CO₃²⁹⁺ as an irregular cluster: a lower bound from the local energy, built term by term

An electron moves around these fixed nuclei, with positions (x, y, z) in bohr:
  1: charge 6 at (−0.53, 0, 0.15)
  2: charge 8 at (−0.04, −0.24, −0.08)
  3: charge 8 at (−0.14, 0.2, −0.12)
  4: charge 8 at (0.39, 0.04, 0.13)
E is the ground-state energy. In atomic units, without the constant repulsion between the nuclei, H = −∇²/2 + V, where V is the sum over the nuclei of −(charge)/(distance from the nucleus). Write Δ for ∇².
A variational calculation with many Gaussians gives E ≈ −79.31 (computed). The task is to prove a lower bound without a basis set.

Terms that are alike share a coefficient, and are written as sums:
  Σ is over all the nuclei
  Σ_A is over nucleus 1
  Σ_B is over nucleus 2
  Σ_C is over nucleus 3
  Σ_D is over nucleus 4
  Σ_K is over the pair (2, 3), 0.45 apart
  Σ_M is over the pair (2, 4), 0.55 apart
  Σ_N is over the pair (1, 2), 0.59 apart
  Σ_O is over the pair (3, 4), 0.61 apart
  Σ_T is over the triple (1, 2, 3)
Inside a sum, a, b and d are the electron's distances from the first, second and third nucleus. So |∇a| = 1 and Δa = 2/a, and c = ∇a·∇b is the cosine of the angle between the directions to the two nuclei. Also r² = x² + y² + z².

The local energy of φ = exp(−S) is
  W = Hφ/φ = V + ΔS/2 − |∇S|²/2.
For any state ψ, integration by parts gives ⟨ψ|H − W|ψ⟩ = ∫|∇ψ − ψ∇φ/φ|²/2 ≥ 0, so E ≥ inf W (Barta's inequality). Here S must be finite inside the region. It may have cusps, but no kink across a surface, which would add a delta function to W. W is concave in the coefficients of S, so optimizing them is a convex problem with one constraint for each configuration, and only a few constraints are active. Adding a multiple of f to S changes W at the rate Δf/2 − ∇S·∇f. It can raise the best bound by at most its coefficient times the sum of these rates, weighted by the active constraints' Lagrange multipliers. Limits are for ε → 0⁺. Where W diverges, the constraint is that its leading coefficient is not negative, and the rates are those of that coefficient. The rates use the printed coefficients. Multipliers and optimized values are only computed. The multipliers add up to 1, apart from those where W diverges, and negligible ones are left out. “Proved” means that W ≥ the bound was verified for all configurations by interval arithmetic on boxes, with 1/r as a coordinate far away, and with each pole bounded through its coefficient. Proved bounds are rounded down, and the gaps and their percentages come from the bounds and E as printed.

Start with S = α Σ_A(a) + β Σ_B(a) + γ Σ_C(a) + δ Σ_D(a), a product of orbitals on all the nuclei. W's poles at the nuclei must not be negative, so α ≥ 6, β ≥ 8, γ ≥ 8 and δ ≥ 8. But far away all the ∇a are parallel, so |∇S|² tends to at least 900, and the best bound is only −450. S needs each cusp only near its own nucleus.

Each new term comes from a scan of simple ones, with additive constants sized from the variational calculation. Every candidate in turn is added, with all the coefficients roughly optimized, and one is picked by how close its bound comes to the computed E, with a penalty for a long formula. The other candidates shown are sampled afterwards, favouring those that gain, but leaving out any that beat it or nearly tie. Pairs of the candidates shown are tried too, though some may be skipped. A pair is kept only if it looks clearly better than those tried that include the term picked and have no tiny coefficient. The search also tries dropping a term that it added earlier. These tries are reported only when they are adopted.

Round 1. About 420 candidates are tried for a term ηf, including these:
  f = Σ_N((a − b)²), Δf = Σ_N(12 − 4a/b − 4b/a − 4c).
  f = Σ_D(√(0.1 + a²)), Δf = Σ_D(3/√(0.1 + a²) − a²/((0.1 + a²)√(0.1 + a²))).
  f = ln(Σ_A(exp(−6a)) + Σ_B(exp(−6a)) + Σ_C(exp(−6a)) + 0.5 Σ_D(exp(−6a))).
  f = Σ_K(b/(0.5 + a)), Δf = Σ_K(2/(b(0.5 + a)) − 2b/(a(0.5 + a)²) − 2c/(0.5 + a)² + 2b/(0.5 + a)³).
With all the coefficients optimized again:
  f | best η | bound
  Σ_N((a − b)²) | −3.4 | −242
  Σ_D(√(0.1 + a²)) | −1.5 | −406
  ln(Σ_A(exp(−6a)) + Σ_B(exp(−6a)) + Σ_C(exp(−6a)) + 0.5 Σ_D(exp(−6a))) | −1.4 | −83
  Σ_K(b/(0.5 + a)) | −12 | −233
Keep ln(Σ_A(exp(−6a)) + Σ_B(exp(−6a)) + Σ_C(exp(−6a)) + 0.5 Σ_D(exp(−6a))), so that S = α Σ_A(a) + β Σ_B(a) + γ Σ_C(a) + δ Σ_D(a) + η ln(Σ_A(exp(−6a)) + Σ_B(exp(−6a)) + Σ_C(exp(−6a)) + 0.5 Σ_D(exp(−6a))).
With η = −1.44, δ = 0.56, γ = 0.6, β = 0.4 and α = 0.2, E ≥ −83.4 is proved, which leaves a gap of 4.1 to the computed E.
At the optimum, the active constraints are:
  (1) (−0.03, 0.01, 0.06), 0.28 from nucleus 3: multiplier 0.6
  (2) (−0.197, 0.228, −0.182), 0.089 from nucleus 3: multiplier 0.25
  (3) (−0.056, −0.303, −0.11), 0.072 from nucleus 2: multiplier 0.15

Round 2. About 420 candidates are tried for a term ζf, including these:
  f = ln(5 Σ_A(exp(−10a)) + Σ_B(exp(−10a)) + Σ_C(exp(−10a)) + Σ_D(exp(−10a))).
  f = Σ_M(a/(a + b)), Δf = Σ_M(2/(a(a + b)) − 2(2 + c)/(a + b)² − 2a/(b(a + b)²) + 4a(1 + c)/(a + b)³).
  f = Σ_M(b/(0.05 + a)), Δf = Σ_M(2/(b(0.05 + a)) − 2b/(a(0.05 + a)²) − 2c/(0.05 + a)² + 2b/(0.05 + a)³).
  f = (x³ − 3xy²)/(0.1 + r²)³, Δf = −54x³/(0.1 + r²)⁴ + 162xy²/(0.1 + r²)⁴ + 48r²x³/(0.1 + r²)⁵ − 144r²xy²/(0.1 + r²)⁵.
  f = Σ_K(a/(0.5 + b)), Δf = Σ_K(2/(a(0.5 + b)) − 2a/(b(0.5 + b)²) − 2c/(0.5 + b)² + 2a/(0.5 + b)³).
  f = Σ_C(√(0.01 + a²)), Δf = Σ_C(3/√(0.01 + a²) − a²/((0.01 + a²)√(0.01 + a²))).
With all the coefficients optimized again:
  f | rates at (1), (2), (3) | weighted sum | best ζ | bound
  ln(5 Σ_A(exp(−10a)) + Σ_B(exp(−10a)) + Σ_C(exp(−10a)) + Σ_D(exp(−10a))) | 28, −11, −37 | 8.5 | 0.19 | −82.0
  Σ_M(a/(a + b)) | −2.1, 0.10, 3.3 | −0.74 | −0.15 | −83.2
  Σ_M(b/(0.05 + a)) | 23, −0.40, 62 | 23 | no gain (meaning under about 1% of what is left to gain)
  (x³ − 3xy²)/(0.1 + r²)³ | −0.37, −65, −120 | −34 | −0.0022 | −83.2
  Σ_K(a/(0.5 + b)) | 1.9, −10, 3.8 | −0.79 | −0.19 | −83.1
  Σ_C(√(0.01 + a²)) | 0.84, 3.3, −6.3 | 0.38 | 0.28 | −83.1
Keep ln(5 Σ_A(exp(−10a)) + Σ_B(exp(−10a)) + Σ_C(exp(−10a)) + Σ_D(exp(−10a))), so that S = α Σ_A(a) + β Σ_B(a) + γ Σ_C(a) + δ Σ_D(a) + η ln(Σ_A(exp(−6a)) + Σ_B(exp(−6a)) + Σ_C(exp(−6a)) + 0.5 Σ_D(exp(−6a))) + ζ ln(5 Σ_A(exp(−10a)) + Σ_B(exp(−10a)) + Σ_C(exp(−10a)) + Σ_D(exp(−10a))).
With ζ = 0.2, η = −1.822, δ = 0.33, γ = 0.5, β = 0.34 and α = 0.15, E ≥ −82.2 is proved, which leaves a gap of 2.9.
At the optimum, the active constraints are:
  (1) (−0.18, 0.168, −0.218), 0.11 from nucleus 3: multiplier 0.506
  (2) (−0.055, 0.121, 0.033), 0.19 from nucleus 3: multiplier 0.29
  (3) (−0.16, 0.01, 0.12), 0.31 from nucleus 3: multiplier 0.17
  (4) (−0.06, −0.31, −0.1), 0.075 from nucleus 2: multiplier 0.03
  (5) (0.394, 0.04, 0.131), 0.0041 from nucleus 4: multiplier 0.004

Round 3. About 420 candidates are tried for a term κf, including these:
  f = Σ_O((a − b)²/(a + b)²), Δf = Σ_O(4(a − b)/(a(a + b)²) − 4(a − b)/(b(a + b)²) + 4(1 − c)/(a + b)² − 4(a − b)²/(a(a + b)³) − 4(a − b)²/(b(a + b)³) + 12(1 + c)(a − b)²/(a + b)⁴).
  f = Σ_T(1/(a + b + d)).
  f = Σ_K(1/(a + b)), Δf = Σ_K(−2/(a(a + b)²) − 2/(b(a + b)²) + 4(1 + c)/(a + b)³).
  f = ln(Σ(exp(−10a))), for which, with m for the sum, ∇m = Σ((−10 exp(−10a))∇a), Δm = Σ((100 − 20/a) exp(−10a)) and Δf = Δm/m − |∇m|²/m².
  f = z/(0.03 + r²), Δf = 8r²z/(0.03 + r²)³ − 10z/(0.03 + r²)².
With all the coefficients optimized again:
  f | rates at (1), (2), (3), (4), (5) | weighted sum | best κ | bound
  Σ_O((a − b)²/(a + b)²) | 4.63, 12.6, 4.65, 1.22, −1450 | 1.0 | no gain
  Σ_T(1/(a + b + d)) | 4.4, 0.95, −0.52, 7.7, 6.1 | 2.7 | 0.18 | −81.71
  Σ_K(1/(a + b)) | 12, 5.5, 10, 27, 13 | 10 | 0.052 | −81.61
  ln(Σ(exp(−10a))) | −2.5, 17, 33, −33, −2300 | −0.92 | no gain
  z/(0.03 + r²) | 29, −150, −110, −5.6, 7.9 | −48 | −0.0033 | −81.92
Keep Σ_K(1/(a + b)), so that S = α Σ_A(a) + β Σ_B(a) + γ Σ_C(a) + δ Σ_D(a) + η ln(Σ_A(exp(−6a)) + Σ_B(exp(−6a)) + Σ_C(exp(−6a)) + 0.5 Σ_D(exp(−6a))) + ζ ln(5 Σ_A(exp(−10a)) + Σ_B(exp(−10a)) + Σ_C(exp(−10a)) + Σ_D(exp(−10a))) + κ Σ_K(1/(a + b)).
With κ = 0.05, ζ = 0.17, η = −1.77, δ = 0.37, γ = 0.6, β = 0.55 and α = 0.2, E ≥ −81.7 is proved, which leaves a gap of 2.4.
At the optimum, the active constraints are:
  (1) (−0.12, 0.03, 0.14), 0.31 from nucleus 3: multiplier 0.36
  (2) (−0.19, 0.203, −0.218), 0.11 from nucleus 3: multiplier 0.33
  (3) (−0.13, 0.09, −0.14), 0.11 from nucleus 3: multiplier 0.23
  (4) (0.43, 0.04, 0.14), 0.041 from nucleus 4: multiplier 0.06
  (5) (−0.05, 0.09, 0.05), 0.22 from nucleus 3: multiplier 0.02

Round 4. About 410 candidates are tried for a term νf, including these:
  f = Σ_O(a/(0.5 + b)), Δf = Σ_O(2/(a(0.5 + b)) − 2a/(b(0.5 + b)²) − 2c/(0.5 + b)² + 2a/(0.5 + b)³).
  f = ln(Σ_A(exp(−8a)) + Σ_B(exp(−8a)) + 30 Σ_C(exp(−8a)) + Σ_D(exp(−8a))).
  f = ln(0.03 Σ_A(exp(−4a)) + Σ_B(exp(−4a)) + Σ_C(exp(−4a)) + Σ_D(exp(−4a))).
One more from the sample is left out, because its weighted sum of rates is unreliable.
With all the coefficients optimized again:
  f | rates at (1), (2), (3), (4), (5) | weighted sum | best ν | bound
  Σ_O(a/(0.5 + b)) | −1.7, 0.032, 3.9, −45, −0.28 | −2.4 | −0.12 | −81.47
  ln(Σ_A(exp(−8a)) + Σ_B(exp(−8a)) + 30 Σ_C(exp(−8a)) + Σ_D(exp(−8a))) | 13, −0.46, −33, −75, 0.74 | −7.5 | −0.042 | −81.37
  ln(0.03 Σ_A(exp(−4a)) + Σ_B(exp(−4a)) + Σ_C(exp(−4a)) + Σ_D(exp(−4a))) | 6.74, 5.10, −11.6, −40.8, 1.02 | −0.99 | −0.88 | −81.21
Keep ln(0.03 Σ_A(exp(−4a)) + Σ_B(exp(−4a)) + Σ_C(exp(−4a)) + Σ_D(exp(−4a))), so that S = α Σ_A(a) + β Σ_B(a) + γ Σ_C(a) + δ Σ_D(a) + η ln(Σ_A(exp(−6a)) + Σ_B(exp(−6a)) + Σ_C(exp(−6a)) + 0.5 Σ_D(exp(−6a))) + ζ ln(5 Σ_A(exp(−10a)) + Σ_B(exp(−10a)) + Σ_C(exp(−10a)) + Σ_D(exp(−10a))) + κ Σ_K(1/(a + b)) + ν ln(0.03 Σ_A(exp(−4a)) + Σ_B(exp(−4a)) + Σ_C(exp(−4a)) + Σ_D(exp(−4a))).
With ν = −0.8, κ = 0.05, ζ = 0.11, η = −1.21, δ = 0.14, γ = 0.43, β = 0.4 and α = 0.18, E ≥ −81.29 is proved, which leaves a gap of 2.0.
At the optimum, the active constraints are:
  (1) (−0.13, 0.04, 0.1), 0.27 from nucleus 3: multiplier 0.33
  (2) (−0.0094, −0.3261, −0.1144), 0.098 from nucleus 2: multiplier 0.31
  (3) (−0.116, 0.105, −0.104), 0.099 from nucleus 3: multiplier 0.26
  (4) (−0.15, 0.31, −0.08), 0.12 from nucleus 3: multiplier 0.1

Round 5. About 410 candidates are tried for a term τf, including these:
  f = Σ_T(abd/(a + b + d)³).
  f = ln(Σ(1/(1 + a)²)), for which, with m for the sum, ∇m = Σ((−2/(1 + a)³)∇a), Δm = Σ(6/(1 + a)⁴ − 4/(a(1 + a)³)) and Δf = Δm/m − |∇m|²/m².
  f = xy/(0.1 + r²)², Δf = 24r²xy/(0.1 + r²)⁴ − 28xy/(0.1 + r²)³.
  f = √(0.1 + r²), Δf = 3/√(0.1 + r²) − r²/((0.1 + r²)√(0.1 + r²)).
  f = ln(Σ_A(exp(−15a)) + 10 Σ_B(exp(−15a)) + Σ_C(exp(−15a)) + Σ_D(exp(−15a))).
One more from the sample is left out, because its weighted sum of rates is unreliable.
With all the coefficients optimized again:
  f | rates at (1), (2), (3), (4) | weighted sum | best τ | bound
  Σ_T(abd/(a + b + d)³) | −0.45, −0.20, 0.13, −0.37 | −0.21 | −1.1 | −81.04
  ln(Σ(1/(1 + a)²)) | 0.064, 4.7, −6.0, 4.6 | 0.38 | 1.3 | −80.87
  xy/(0.1 + r²)² | 24, 18, 32, 17 | 24 | 0.0031 | −81.17
  √(0.1 + r²) | 2.2, −4.3, 5.4, −3.3 | 0.47 | 1.0 | −81.01
  ln(Σ_A(exp(−15a)) + 10 Σ_B(exp(−15a)) + Σ_C(exp(−15a)) + Σ_D(exp(−15a))) | 49, −6.9, −22, 16 | 9.9 | 0.0042 | −81.19
Keep ln(Σ(1/(1 + a)²)), so that S = α Σ_A(a) + β Σ_B(a) + γ Σ_C(a) + δ Σ_D(a) + η ln(Σ_A(exp(−6a)) + Σ_B(exp(−6a)) + Σ_C(exp(−6a)) + 0.5 Σ_D(exp(−6a))) + ζ ln(5 Σ_A(exp(−10a)) + Σ_B(exp(−10a)) + Σ_C(exp(−10a)) + Σ_D(exp(−10a))) + κ Σ_K(1/(a + b)) + ν ln(0.03 Σ_A(exp(−4a)) + Σ_B(exp(−4a)) + Σ_C(exp(−4a)) + Σ_D(exp(−4a))) + τ ln(Σ(1/(1 + a)²)).
With τ = 1.3, ν = −0.84, κ = 0.05, ζ = 0.1, η = −1.313, δ = 0.49, γ = 0.66, β = 0.64 and α = 0.56, E ≥ −80.95 is proved, which leaves a gap of 1.6.

So far, S = 0.56 Σ_A(a) + 0.64 Σ_B(a) + 0.66 Σ_C(a) + 0.49 Σ_D(a) − 1.313 ln(Σ_A(exp(−6a)) + Σ_B(exp(−6a)) + Σ_C(exp(−6a)) + 0.5 Σ_D(exp(−6a))) + 0.1 ln(5 Σ_A(exp(−10a)) + Σ_B(exp(−10a)) + Σ_C(exp(−10a)) + Σ_D(exp(−10a))) + 0.05 Σ_K(1/(a + b)) − 0.84 ln(0.03 Σ_A(exp(−4a)) + Σ_B(exp(−4a)) + Σ_C(exp(−4a)) + Σ_D(exp(−4a))) + 1.3 ln(Σ(1/(1 + a)²))
gives E ≥ −80.95. The gap is 2.1% of the binding energy, −E.

The search went further. Those steps are left out, as each gained little or was not proved, but they did lead to a better bound. The best one proved is E ≥ −80.73, which leaves a gap of 1.4, and comes from
  S = 0.536 Σ_A(a) + 0.66 Σ_B(a) + 0.68 Σ_C(a) + 0.522 Σ_D(a) − 1.368 ln(Σ_A(exp(−6a)) + Σ_B(exp(−6a)) + Σ_C(exp(−6a)) + 0.5 Σ_D(exp(−6a))) + 0.11 ln(5 Σ_A(exp(−10a)) + Σ_B(exp(−10a)) + Σ_C(exp(−10a)) + Σ_D(exp(−10a))) + 0.05 Σ_K(1/(a + b)) − 0.8 ln(0.03 Σ_A(exp(−4a)) + Σ_B(exp(−4a)) + Σ_C(exp(−4a)) + Σ_D(exp(−4a))) + 1.4 ln(Σ(1/(1 + a)²)) + 0.006y²/(0.1 + r²)².